Bottom of the lowest band, from local energies, in an orthorhombic lattice with space group P2₁2₁2

A particle in the infinite continuum has H = −∇² + V, where

V = −0.4 C₁ + 0.8 C₂ + 0.5 C₃ + 0.8 C₄
C₁ = cos z
C₂ = cos x cos y
C₃ = cos x sin z
C₄ = sin x sin y sin z

The coordinates are the phases bᵢ·r of the cell's reciprocal basis, so ∇² = ∂x² + 1.5∂y² + 2∂z², with energies in units of ħ²b₁²/2m. Reciprocal vectors G = (h, j, l) have integer entries, and |G|² = h² + 1.5j² + 2l². Bound the least energy E₀, which is measured from V's mean.

Bounds are rounded outwards (lower ones down, upper ones up). Percentages come from the printed numbers.

Term by term V ≥ −(0.4×1 + 0.8×1 + 0.5×1 + 0.8×1) = −2.5, and subdividing the cell proves V ≥ v = −1.45. To improve on E₀ ≥ −1.45, write H = (∇ + ∇S)†·(∇ + ∇S) + ε, with S real and periodic. Here ε = V + ∇²S − |∇S|² is the local energy of exp(−S). The first term is nonnegative and annihilates exp(−S), so min ε ≤ E₀ ≤ max ε (Barta).

Build S from C₁, C₂, C₃ and C₄. Each symmetrized wave C below has −∇²C = tC, so its coefficient in ∇Cᵢ·∇Cⱼ is that in CᵢCⱼ times (tᵢ + tⱼ − t)/2.

wave | t | size at most
C₁ | 2 | 1
C₂ | 2.5 | 1
C₃ | 3 | 1
C₄ | 4.5 | 1
C₅ = cos y sin z | 3.5 | 1
C₆ = cos 2x | 4 | 1
C₇ = cos x cos y cos z | 4.5 | 1
C₈ = sin 2x sin y | 5.5 | 1
C₉ = cos 2y | 6 | 1
C₁₀ = cos 2x cos y sin z | 7.5 | 1
C₁₁ = cos 2z | 8 | 1
C₁₂ = cos x sin 2z | 9 | 1
C₁₃ = cos 2x cos 2y | 10 | 1
C₁₄ = sin x sin y sin 2z | 10.5 | 1
C₁₅ = sin 2x sin 2y sin z | 12 | 1
C₁₆ = cos 2x cos 2z | 12 | 1
C₁₇ = sin 2x sin y cos 2z | 13.5 | 1
C₁₈ = cos 2y cos 2z | 14 | 1
C₁₉ = cos 2x cos 2y cos 2z | 18 | 1

C₁² = 1/2 + (1/2) C₁₁, so |∇C₁|² = 1 − C₁₁
C₁C₂ = C₇, so ∇C₁·∇C₂ = 0
C₁C₃ = (1/2) C₁₂, so ∇C₁·∇C₃ = −C₁₂
C₁C₄ = (1/2) C₁₄, so ∇C₁·∇C₄ = −C₁₄
C₂² = 1/4 + (1/4) C₆ + (1/4) C₉ + (1/4) C₁₃, so |∇C₂|² = 5/8 + (1/8) C₆ − (1/8) C₉ − (5/8) C₁₃
C₂C₃ = (1/2) C₅ + (1/2) C₁₀, so ∇C₂·∇C₃ = (1/2) C₅ − (1/2) C₁₀
C₂C₄ = (1/4) C₁₅, so ∇C₂·∇C₄ = −(5/8) C₁₅
C₃² = 1/4 + (1/4) C₆ − (1/4) C₁₁ − (1/4) C₁₆, so |∇C₃|² = 3/4 + (1/4) C₆ + (1/4) C₁₁ + (3/4) C₁₆
C₃C₄ = (1/4) C₈ − (1/4) C₁₇, so ∇C₃·∇C₄ = (1/4) C₈ + (3/4) C₁₇
C₄² = 1/8 − (1/8) C₆ − (1/8) C₉ − (1/8) C₁₁ + (1/8) C₁₃ + (1/8) C₁₆ + (1/8) C₁₈ − (1/8) C₁₉, so |∇C₄|² = 9/16 − (5/16) C₆ − (3/16) C₉ − (1/16) C₁₁ − (1/16) C₁₃ − (3/16) C₁₆ − (5/16) C₁₈ + (9/16) C₁₉

For S = s₁C₁ + s₂C₂ + s₃C₃ + s₄C₄, ε has mean −s₁² − 0.625 s₂² − 0.75 s₃² − 0.5625 s₄², and its terms include C₁ times −0.4 − 2 s₁, C₂ times 0.8 − 2.5 s₂, C₃ times 0.5 − 3 s₃ and C₄ times 0.8 − 4.5 s₄.

The coefficients −0.2, 0.32, 1/6 and 8/45 would make ∇²S cancel V. Tuned for a term-by-term estimate, S = −0.2 C₁ + 0.32 C₂ + 0.16 C₃ + 0.18 C₄ gives
ε = −0.141425 + 0.02 C₃ − 0.01 C₄ − 0.0512 C₅ − 0.009075 C₆ − 0.0144 C₈ + 0.018875 C₉ + 0.0512 C₁₀ + 0.035625 C₁₁ − 0.064 C₁₂ + 0.066025 C₁₃ − 0.072 C₁₄ + 0.072 C₁₅ − 0.013125 C₁₆ − 0.0432 C₁₇ + 0.010125 C₁₈ − 0.018225 C₁₉.
The waves add up to at most 0.5691 in size, so E₀ ≥ −0.711.

Tuned for the true minimum, S = −0.16 C₁ + 0.27 C₂ + 0.15 C₃ + 0.15 C₄ gives
ε = −0.10069375 − 0.08 C₁ + 0.125 C₂ + 0.05 C₃ + 0.125 C₄ − 0.0405 C₅ − 0.00770625 C₆ − 0.01125 C₈ + 0.01333125 C₉ + 0.0405 C₁₀ + 0.02138125 C₁₁ − 0.048 C₁₂ + 0.04696875 C₁₃ − 0.048 C₁₄ + 0.050625 C₁₅ − 0.01265625 C₁₆ − 0.03375 C₁₇ + 0.00703125 C₁₈ − 0.01265625 C₁₉.
Subdivision proves −0.302 ≤ ε ≤ 0.22 everywhere.

Since min ε is concave in S, it can be maximized numerically, and then proved by subdivision. The listed waves join S in order of their terms' sizes in the last ε above. The shortfall is measured from the upper end of −0.14038 ≤ E₀ ≤ −0.14037, which Ritz's method and a Schur complement give in 487 fully symmetric functions (the ground state is positive, so it has that symmetry).

waves in S | rounded coefficients of C₁, C₂, C₃, C₄ | E₀ ≥ | relative shortfall | time
C₁, C₂, C₃ and C₄ | −0.15, 0.28, 0.15, 0.15 | −0.301 | 114% | 0.1 s
+ C₁₂, C₁₅ | −0.15, 0.28, 0.14, 0.15 | −0.300 | 114% (little gain) | 0.3 s
+ C₅, C₁₃, C₁₄ | −0.18, 0.31, 0.16, 0.17 | −0.213 | 52% | 0.4 s
+ C₉, C₁₀, C₁₁, C₁₆, C₁₇ | −0.19, 0.31, 0.16, 0.17 | −0.172 | 23% | 1.2 s
+ C₆, C₇, C₈, C₁₈, C₁₉ | −0.19, 0.31, 0.17, 0.17 | −0.160 | 14% | 2.8 s
+ 19 more from the previous row's ε | −0.19, 0.32, 0.17, 0.17 | −0.1477 | 5.2% | 1.1 s

Add one wave to C₁, C₂, C₃ and C₄ and optimize again, for six of the 15 others. C₅ with a rounded coefficient of −0.0066 gives E₀ ≥ −0.281 (removing 12% of the shortfall), C₁₀ with 0.0061 gives −0.276 (16%) and C₁₃ with 0.0065 gives −0.269 (20%). C₁₂, C₁₄ and C₁₅ each remove little or nothing.

Second-order perturbation theory gives −0.4²×(1/2)/2 − 0.8²×(1/4)/2.5 − 0.5²×(1/4)/3 − 0.8²×(1/8)/4.5 ≈ −0.1426, which is provably too low, by about 1.6% of |E₀|.